First stop band for sound in a laminate of six layers

Longitudinal waves cross an infinite laminate of period 1, obeying −(p u′)′ = λ w u with λ = (2πν)². Its layers have thicknesses d = 0.35, 0.1, 0.1, 0.05, 0.05 and 0.35, moduli p = 4, 1, 2, 50, 10 and 2, and densities w = 2, 3, 1, 1.5, 1 and 1. Bound the frequencies ν₁ and ν₂ at the edges of the first gap.

Bounds are rounded outwards (lower ones down, upper ones up). Percentages come from the printed numbers, and those after “at least” are rounded down.

The edges are the two lowest antiperiodic eigenvalues λⱼ = 1/xⱼ, and by Hadamard's theorem the period's transfer matrix has (2 + tr T)/4 = Π(1 − λxⱼ). A layer with r = d/p, m = wd and φ² = λrm multiplies (u, pu′) by [[cos φ, r sin φ/φ], [−λm sin φ/φ, cos φ]]. The running product T is a power series with exact rational coefficients, shown here cut short and rounded:

through layer | r | m | T₁₁ | T₁₂ | T₂₁ | T₂₂
1 | 0.0875 | 0.7 | 1 − 0.030625λ + 0.00015632λ² | 0.0875 − 0.00089323λ | −0.7λ + 0.0071458λ² | 1 − 0.030625λ + 0.00015632λ²
2 | 0.1 | 0.3 | 1 − 0.115625λ + 0.0017178λ² | 0.1875 − 0.0057682λ | −λ + 0.028333λ² | 1 − 0.071875λ + 0.0010524λ²
3 | 0.05 | 0.1 | 1 − 0.168125λ + 0.0034662λ² | 0.2375 − 0.0098724λ | −1.1λ + 0.042479λ² | 1 − 0.093125λ + 0.0018256λ²
4 | 0.001 | 0.075 | 1 − 0.16926λ + 0.0035150λ² | 0.2385 − 0.0099744λ | −1.175λ + 0.055131λ² | 1 − 0.110975λ + 0.0025697λ²
5 | 0.005 | 0.05 | 1 − 0.17526λ + 0.0038121λ² | 0.2435 − 0.010559λ | −1.225λ + 0.063743λ² | 1 − 0.123025λ + 0.0030828λ²
6 | 0.175 | 0.35 | 1 − 0.42026λ + 0.022679λ² | 0.4185 − 0.041332λ | −1.575λ + 0.16617λ² | 1 − 0.238875λ + 0.011573λ²

The full, unrounded product has
(2 + tr T)/4 ≈ 1 − 0.1647844 λ + 0.008562938 λ² − 0.0001742324 λ³ + 1.884378×10⁻⁶ λ⁴ − 1.261651×10⁻⁸ λ⁵ + …

The xⱼ are the Green's operator's eigenvalues, all positive, and Newton's identities give its traces sₙ = Σ xⱼⁿ:
s₁ = Σr Σm/4 = 0.4185×1.575/4 = 0.164784375
s₂ ≈ 0.1647844 s₁ − 0.008562938 × 2 ≈ 0.01002802
s₃ ≈ 0.1647844 s₂ − 0.008562938 s₁ + 0.0001742324 × 3 ≈ 0.0007641201
s₄ ≈ 0.1647844 s₃ − 0.008562938 s₂ + 0.0001742324 s₁ − 1.884378×10⁻⁶ × 4 ≈ 6.121902×10⁻⁵
s₅ ≈ 0.1647844 s₄ − 0.008562938 s₃ + 0.0001742324 s₂ − 1.884378×10⁻⁶ s₁ + 1.261651×10⁻⁸ × 5 ≈ 5.044599×10⁻⁶

Since x₁ ≤ s₁, ν₁ ≥ 0.392 (Lyapunov, Krein). The ratio sₙ/sₙ₋₁ bounds x₁ from below, being a weighted mean of the xⱼ. Likewise the roots of (s₃ − xs₂)(s₅ − xs₄) = (s₄ − xs₃)² are Ritz values, and bound x₁ and x₂ from below. From these s₂ to s₅, x² − 0.126845x + 0.00356061 ≈ 0, so x₁ ≥ 0.084912 and x₂ ≥ 0.0419. Each leaves less of s₅ for the other: x₁⁵ + x₂⁵ ≤ s₅, with x₂ ≤ x₁, gives x₁ ≤ 0.086759 and x₂ ≤ 0.0576. The exact traces confirm all four. Without rounding, in terms of ν = 1/(2π√x), and ending at other traces, against a true gap of about 0.16918 (uncertified, from the roots of 2 + tr T):

last trace | ν₁ | ν₂ | share of the gap proved
1 | ≥ 0.392 | ≥ 0.554 | none
2 | [0.502, 0.646] | ≥ 0.598 | none
3 | [0.526, 0.577] | ≥ 0.608 | 18.3%
4 | [0.535, 0.560] | [0.623, 1.317] | 37.2%
5 | [0.5403, 0.5462] | [0.663, 0.778] | 69.0%
6 | [0.54218, 0.54278] | [0.700, 0.720] | 92.9%
7 | [0.542385, 0.542433] | [0.7098, 0.7127] | 98.9%
8 | [0.5424018, 0.5424057] | [0.71134, 0.71174] | 99.9%
9 | [0.5424031, 0.5424036] | [0.711553, 0.711607] | 99.98%

Nine traces take 50 ms and forbid 0.5424036 < ν < 0.711553, a band 27% as wide as its central frequency. By their upper bounds, the two edges supply at least 52% and 30% of s₁, and 83% and 16% of s₃. The travel time is Σ√(rm) ≈ 0.2475 + 0.1732 + 0.07071 + 0.008660 + 0.01581 + 0.2475, so Bragg's condition gives ν ≈ 0.655, inside the gap.